⁵⁶Ni in Elliott's model with pairing: Casimir bounds

⁵⁶Ni is modelled as eight protons and eight neutrons in the pf shell, a finite basis of ten oscillator orbitals, outside ⁴⁰Ca. In MeV,
H = −0.01 Q·Q − 0.2 P,
where Q = Σ √(16π/5) r²Y₂ is Elliott's quadrupole operator within the shell (oscillator length 1), and P is isovector pairing, which has the eigenvalue 10 on one fully coherent L = S = 0 pair. Bound the ground-state energy E.

After allowing for any numerical error, bounds are rounded outwards (lower ones down, upper ones up). Gaps come from the printed numbers.

E is at least the sum of the terms' separate minima, which group theory bounds. Q·Q = 4C − 3L(L + 1) ≤ 4C, with the SU(3) Casimir C = λ² + μ² + λμ + 3λ + 3μ. The orbital symmetry is a Young diagram of 16 boxes, with at most four columns (for the four spin–isospin states). Its greatest C comes from giving its rows to orbitals (n_z, n_x, n_y) in an extreme order, with λ = Σ(n_z − n_x) and μ = Σ(n_x − n_y). For [4 4 4 4],
4·(3,0,0) + 4·(2,1,0) + 4·(2,0,1) + 4·(1,2,0) = (32, 12, 4), so (λ, μ) = (20, 8) and C = 708.
Another order gives 4·(3,0,0) + 4·(2,1,0) + 4·(1,2,0) + 4·(0,3,0) = (24, 24, 0), so (λ, μ) = (0, 24) and C = 648.
The best eight of the 48 diagrams are:
diagram | quanta | (λ, μ) | C | −0.04 C
[4 4 4 4] | (32, 12, 4) | (20, 8) | 708 | −28.32
[4 4 4 3 1] | 4·(3,0,0) + 4·(2,1,0) + 4·(2,0,1) + 3·(1,2,0) + (1,1,1) = (32, 11, 5) | (21, 6) | 684 | −27.36
[4 4 4 2 2] | 4·(3,0,0) + 4·(2,1,0) + 4·(2,0,1) + 2·(1,2,0) + 2·(1,1,1) = (32, 10, 6) | (22, 4) | 666 | −26.64
[4 4 4 2 1 1] | 4·(3,0,0) + 4·(2,1,0) + 4·(2,0,1) + 2·(1,2,0) + (1,1,1) + (1,0,2) = (32, 9, 7) | (23, 2) | 654 | −26.16
[4 4 3 3 2] | 4·(3,0,0) + 4·(2,1,0) + 3·(2,0,1) + 3·(1,2,0) + 2·(1,1,1) = (31, 12, 5) | (19, 7) | 621 | −24.84
[4 4 3 3 1 1] | 4·(3,0,0) + 4·(2,1,0) + 3·(2,0,1) + 3·(1,2,0) + (1,1,1) + (1,0,2) = (31, 11, 6) | (20, 5) | 600 | −24
[4 4 4 1 1 1 1] | 4·(3,0,0) + 4·(2,1,0) + 4·(2,0,1) + (1,2,0) + (1,1,1) + (1,0,2) + (0,3,0) = (31, 10, 7) | (21, 3) | 585 | −23.4
[4 4 3 2 2 1] | 4·(3,0,0) + 4·(2,1,0) + 3·(2,0,1) + 2·(1,2,0) + 2·(1,1,1) + (1,0,2) = (31, 10, 7) | (21, 3) | 585 | −23.4

The SO(5) quasi-spin Casimir gives P = (16 − v)(30 − v)/8 + [t(t + 1) − T(T + 1)]/2, when v nucleons of isospin t are unpaired. For T ≥ 0, its greatest values are 60 at (v, t, T) = (0, 0, 0), 57 at (0, 0, 2), 50 at (0, 0, 4), 50 at (2, 1, 0) and 49 at (2, 1, 1). Together, E ≥ −28.32 − 0.2·60 = −40.32 MeV.

The density-matrix conditions DQG (⟨O†O⟩ ≥ 0 for O quadratic in the nucleon operators) and T1, T2 (⟨O†O + OO†⟩ ≥ 0 for cubic O) treat the terms together. The caps Q·Q ≤ 2832 and P ≤ 60 can be added to them. Gaps to the best upper bound are shares of the quadrupole energy's cap, 28.32 MeV, and the relaxations' means are uncertified.
method | bound | gap | ⟨Q·Q⟩ | ⟨P⟩ | time
separate minima | ≥ −40.32 | 40% | – | – | –
DQG | ≥ −55.24 | 92% | 4369.54 | 57.68 | 0.4 s
DQG, caps | ≥ −40.32 | 40% | 2832.00 | 60.00 | 0.3 s
DQG, T1, T2 | ≥ −35.54 | 23% | 2874.49 | 33.94 | 32 s
DQG, T1, T2, caps | ≥ −35.49 | 23% | 2832.00 | 35.84 | 35 s
Hartree–Fock | ≤ −29.07 | – | 2667.96 | 12.00 | 0.3 s

The DQG optimum exceeds Q·Q's cap by 1537.54. Adding one cap alone raises its bound to −40.33 for Q·Q, and the other changes nothing to these digits. With T1 and T2, the optimum exceeds Q·Q's cap by 42.49. In the best trial state, the terms fall short of their caps by 0.01·(2832 − 2667.96) ≈ 1.64 MeV (Q·Q) and 0.2·(60 − 12.00) ≈ 9.60 MeV (P). In all, −35.49 ≤ E ≤ −29.07 MeV, with the lower bound from the row for DQG, T1, T2 and caps, whose own certificate isn't printed. Since no other term can pass its cap, the ground state has ⟨Q·Q⟩ ≥ (29.07 − 0.2·60)/0.01 ≥ 1707.